Bounds on the lowest ²A₁ and ⁴E₁ levels of LiH₅⁵⁺ (pentagonal pyramid, R = 1.5 bohr)

Three electrons move in the continuum around fixed nuclei: Li is the apex of a pentagonal pyramid with every edge R, and H(1), H(2), H(3), H(4) and H(5) go round its base, where R = 1.5. In atomic units Ĥ = h₁ + h₂ + h₃ + 1/r₁₂ + 1/r₁₃ + 1/r₂₃, with h = −∇²/2 − 3/r_Li − 1/r_H(1) − 1/r_H(2) − 1/r_H(3) − 1/r_H(4) − 1/r_H(5). Energies omit the nuclear repulsion, 5·1/1.5 + 5·3/1.5 + 5·1/2.427 ≈ 15.393. The point group is C5v, with Li at (0, 0, 0.49) and H(1) at (1.28, 0, −0.30) and the others placed by symmetry. In each of the sectors ²A₁ (totally symmetric) and ⁴E₁ (transforming like x), the levels are E₀ ≤ E₁ ≤ …, with each multiplet counted once. Enclose E₀.

Bounds are rounded outwards (lower ones and ρ down, upper ones up). Percentage gaps come from the printed numbers.

The simplest bound unites the centres. With the hydrogen-like g_A = −∇²/2 − 8/r_A, h = (3/8)g_Li + (1/8)g_H(1) + (1/8)g_H(2) + (1/8)g_H(3) + (1/8)g_H(4) + (1/8)g_H(5), so dropping the repulsion and filling each g's shells gives at least −72 for doublets (1s² 2s) and −48 for quartets (1s 2s 2p). The states of h below −1.45 are counted by the eigenvalues above 1 of its Birman–Schwinger kernel. Expanding that in 1710 Sturmians, with a bound on the rest, shows that eigenvalue number 30 is at most 0.963, so there are only 29: 9×a₁ + 6×e₁ + 4×e₂. Gaussian orbitals |i⟩ approximate those, and 2×e₂ + 3×a₁ + 2×e₁ more allow for correlation. Bounds on their residuals prove h ≥ Σ eᵢ|i⟩⟨i| − 1.45(1 − P), where P projects on all 40. These are the main ones used below, with their radius about the centre of charge, their mean inverse distance from each kind of centre (which shows where they sit) and their e:

orbital | √⟨r²⟩ | ⟨1/r_Li⟩ | ⟨1/r_H(1)⟩ | e
1a₁ | 0.727 | 2.96 | 0.68 | −7.871
2a₁ | 1.26 | 1.06 | 0.78 | −4.780
1e₁ | 1.34 | 0.87 | 0.77 | −4.554
3a₁ | 1.67 | 0.93 | 0.56 | −3.591
1e₂ | 1.7 | 0.63 | 0.72 | −3.257
2e₁ | 1.8 | 0.74 | 0.59 | −2.960
4a₁ | 1.9 | 0.64 | 0.55 | −2.841
5a₁ | 2.3 | 0.70 | 0.50 | −2.568

Without repulsion a configuration has its bare energy, the sum of its e. Bazley's projection restores part of the repulsion: by Cauchy–Schwarz, 1/r₁₂ is at least the operator that is (Q r₁₂ Q)⁻¹ on a set Q of orbital pairs and 0 elsewhere. One use of it is to split Ĥ into pairs, as half the sum of hᵢ + hⱼ + 2/rᵢⱼ. Each term is then above −11.232 (³A₁) as a triplet and −12.808 (¹A₁) as a singlet. That gives (3/4)(−11.232 − 12.808) ≥ −18.030 for doublets, which have on average 3/2 pairs of each kind, and (3/2)(−11.232) ≥ −16.848 for quartets, whose three pairs are all triplets. With the three projected repulsions kept together, a state with an electron outside P is only known to lie above the other two electrons' bound plus that electron's −1.45. That is a ceiling on the bounds, at −14.182 − 1.45 = −15.632 for doublets and −11.921 − 1.45 = −13.371 for quartets. With all pairs in Q, the sectors with the lowest bounds are:

sector | lowest configuration | bare | configurations | E₀ ≥
²A₁ | (1a₁)² 2a₁ | −7.871 − 7.871 − 4.780 = −20.522 | 2444 | −17.465
²E₁ | (1a₁)² 1e₁ | −7.871 − 7.871 − 4.554 = −20.296 | 4278 | −17.281
²E₂ | (1a₁)² 1e₂ | −7.871 − 7.871 − 3.257 = −18.999 | 4224 | −16.277
²A₂ | 1a₁ (1e₁)² | −7.871 − 4.554 − 4.554 = −16.979 | 1872 | ceiling
⁴E₁ | 1a₁ 2a₁ 1e₁ | −7.871 − 4.780 − 4.554 = −17.205 | 1984 | −15.200
⁴A₂ | 1a₁ (1e₁)² | −7.871 − 4.554 − 4.554 = −16.979 | 972 | −14.930
⁴A₁ | 1a₁ 2a₁ 3a₁ | −7.871 − 4.780 − 3.591 = −16.242 | 1024 | −14.303
⁴E₂ | 1a₁ 2a₁ 1e₂ | −7.871 − 4.780 − 3.257 = −15.908 | 1958 | −14.076

The next bare energies in ²A₁ are (1a₁)² 3a₁ at −19.333, (1a₁)² 4a₁ at −18.583 and (1a₁)² 5a₁ at −18.310. The next bare energies in ⁴E₁ are 1a₁ 1e₁ 3a₁ at −16.016, 1a₁ 1e₁ 1e₂ at −15.682 and 1a₁ 2a₁ 2e₁ at −15.611. With Q limited to pairs of the lowest orbitals (61 s in all), the ceiling and the first two levels' bounds are:

orbitals | ²A₁ ceiling | E₀ ≥ | E₁ ≥ | ⁴E₁ ceiling | E₀ ≥ | E₁ ≥
2 | −15.797 | −17.939 | −17.733 | −13.876 | −16.537 | −16.018
4 | −15.791 | −17.933 | −17.721 | −13.432 | −15.341 | −15.334
5 | −15.769 | −17.698 | −17.161 | −13.426 | −15.325 | −15.001
9 | −15.765 | −17.687 | −17.157 | −13.423 | −15.302 | −14.571
13 | −15.746 | −17.632 | −16.568 | −13.400 | −15.260 | −14.147
20 | −15.740 | −17.624 | −16.548 | −13.398 | −15.256 | −14.132
29 | −15.729 | −17.602 | −16.533 | −13.392 | −15.242 | −14.119
34 | −15.716 | −17.587 | −16.503 | −13.389 | −15.236 | −14.103
40 | −15.632 | −17.465 | −16.405 | −13.371 | −15.200 | −14.072

For a normalized ψ of K symmetrized correlated Gaussians, λ = ⟨Ĥ⟩ is an upper bound and r = (Ĥ − λ)ψ is the residual. If λ < ρ ≤ E₁, then (Ĥ − E₀)(Ĥ − ρ) ≥ 0, which gives Temple's E₀ ≥ λ − ‖r‖²/(ρ − λ). Even with half its kinetic energy, h is certified to stay above −14.1. So with T the electrons' kinetic energy and any s > 0, Ĥ + c ≥ (T + s)/2 for c = 42.3 + s/2. Dividing the product by Ĥ + c discounts the residual's short wavelengths, and gives the weighted bound E₀ ≥ λ − μ(ρ + c)/(ρ − λ) for a certified μ ≥ 2⟨r|(T + s)⁻¹|r⟩. Both norms are rounded up far enough to cover the rounding of λ.

²A₁ has ρ = −16.405, s = 10 and c = 47.3:

K | λ | ‖r‖² | μ | Temple's bound | weighted bound | seconds
1 | −16.430 | 43.9 | 1.23 | −1772.5 | −1536.464 | 0.3
2 | −17.012 | 38.6 | 0.424 | −80.7 | −38.593 | 0.6
4 | −17.159 | 27.0 | 0.182 | −53.0 | −24.617 | 1.6
8 | −17.230 | 15.2 | 0.0804 | −35.7 | −20.241 | 4.6
16 | −17.276 | 13.1 | 0.0318 | −32.4 | −18.404 | 17
32 | −17.290 | 7.54 | 0.0103 | −25.81 | −17.650 | 58
64 | −17.2952 | 3.58 | 0.00276 | −21.32 | −17.3910 | 200

In the last row ρ − λ = 0.8902, so the weighted bound subtracts 0.00276·30.895/0.8902 ≤ 0.0958.

⁴E₁ has ρ = −14.072, s = 10 and c = 47.3:

K | λ | ‖r‖² | μ | Temple's bound | weighted bound | seconds
1 | −14.309 | 29.0 | 1.03 | −136.7 | −158.718 | 0.4
2 | −14.865 | 27.4 | 0.384 | −49.5 | −30.956 | 0.8
4 | −15.024 | 19.7 | 0.146 | −35.8 | −20.120 | 2.0
8 | −15.123 | 13.7 | 0.0649 | −28.2 | −17.175 | 5.7
16 | −15.155 | 7.83 | 0.0263 | −22.39 | −15.962 | 17
32 | −15.168 | 4.58 | 0.00777 | −19.35 | −15.404 | 64
64 | −15.1713 | 3.01 | 0.00259 | −17.91 | −15.2496 | 230

In the last row ρ − λ = 1.0993, so the weighted bound subtracts 0.00259·33.228/1.0993 ≤ 0.0783.

Here are the lower bounds together. In brackets is each one's gap to the best upper bound, relative to the ionization energy (the ion's ground energy, from a separate trial function, less this level's upper bound: −14.051 + 17.295 = 3.244 for ²A₁) and the mean electron repulsion (1.918 for ⁴E₁).

method | ²A₁ | ⁴E₁
united centres | −72 (1686%) | −48 (1712%)
bare | −20.522 (99%) | −17.205 (106%)
pairs | −18.030 (23%) | −16.848 (87%)
Bazley, 40 orbitals | −17.465 (5.2%) | −15.200 (1.5%)
Temple | −21.32 (124%) | −17.91 (143%)
weighted | −17.3910 (3.0%) | −15.2496 (4.1%)
E₀ ∈ | [−17.3910, −17.2952] | [−15.200, −15.1713]

⁴E₁ − ²A₁ is in [2.0952, 2.2197], and the first row whose bound on ⁴E₁ proves that order is "bare". Adding at least 15.393 for the centres puts ²A₁ above −1.998, at least 5.724 above separated ground-state Li⁺ + H + H⁺ + H⁺ + H⁺ + H⁺ (at most −(3 − 5/16)² − 1/2 ≤ −7.722, by a screened 1s² trial function). Adding at least 15.393 for the centres puts ⁴E₁ above 0.193, at least 5.693 above separated ground-state Li²⁺ + H + H + H⁺ + H⁺ + H⁺ (−9/2 − 1/2 − 1/2 = −5.5). The lowest doublet is ²A₁, as the same methods give ²E₁ ≥ −17.281, ²E₂ ≥ −16.277 and at least −15.632 in every other sector. The lowest quartet is ⁴E₁, as the same methods give ⁴A₂ ≥ −14.930, ⁴A₁ ≥ −14.303 and ⁴E₂ ≥ −14.076. The last trial functions have these means, which are not bounds (Σ runs over the electrons or their pairs, and equivalent centres are averaged):

state | kinetic energy | r₁₂ | Σ1/rᵢⱼ | Σ1/r_Li | Σ1/r_H(1)
²A₁ | 8.874 | 1.42 | 2.946 | 6.181 | 2.114
⁴E₁ | 7.797 | 1.82 | 1.918 | 4.639 | 2.194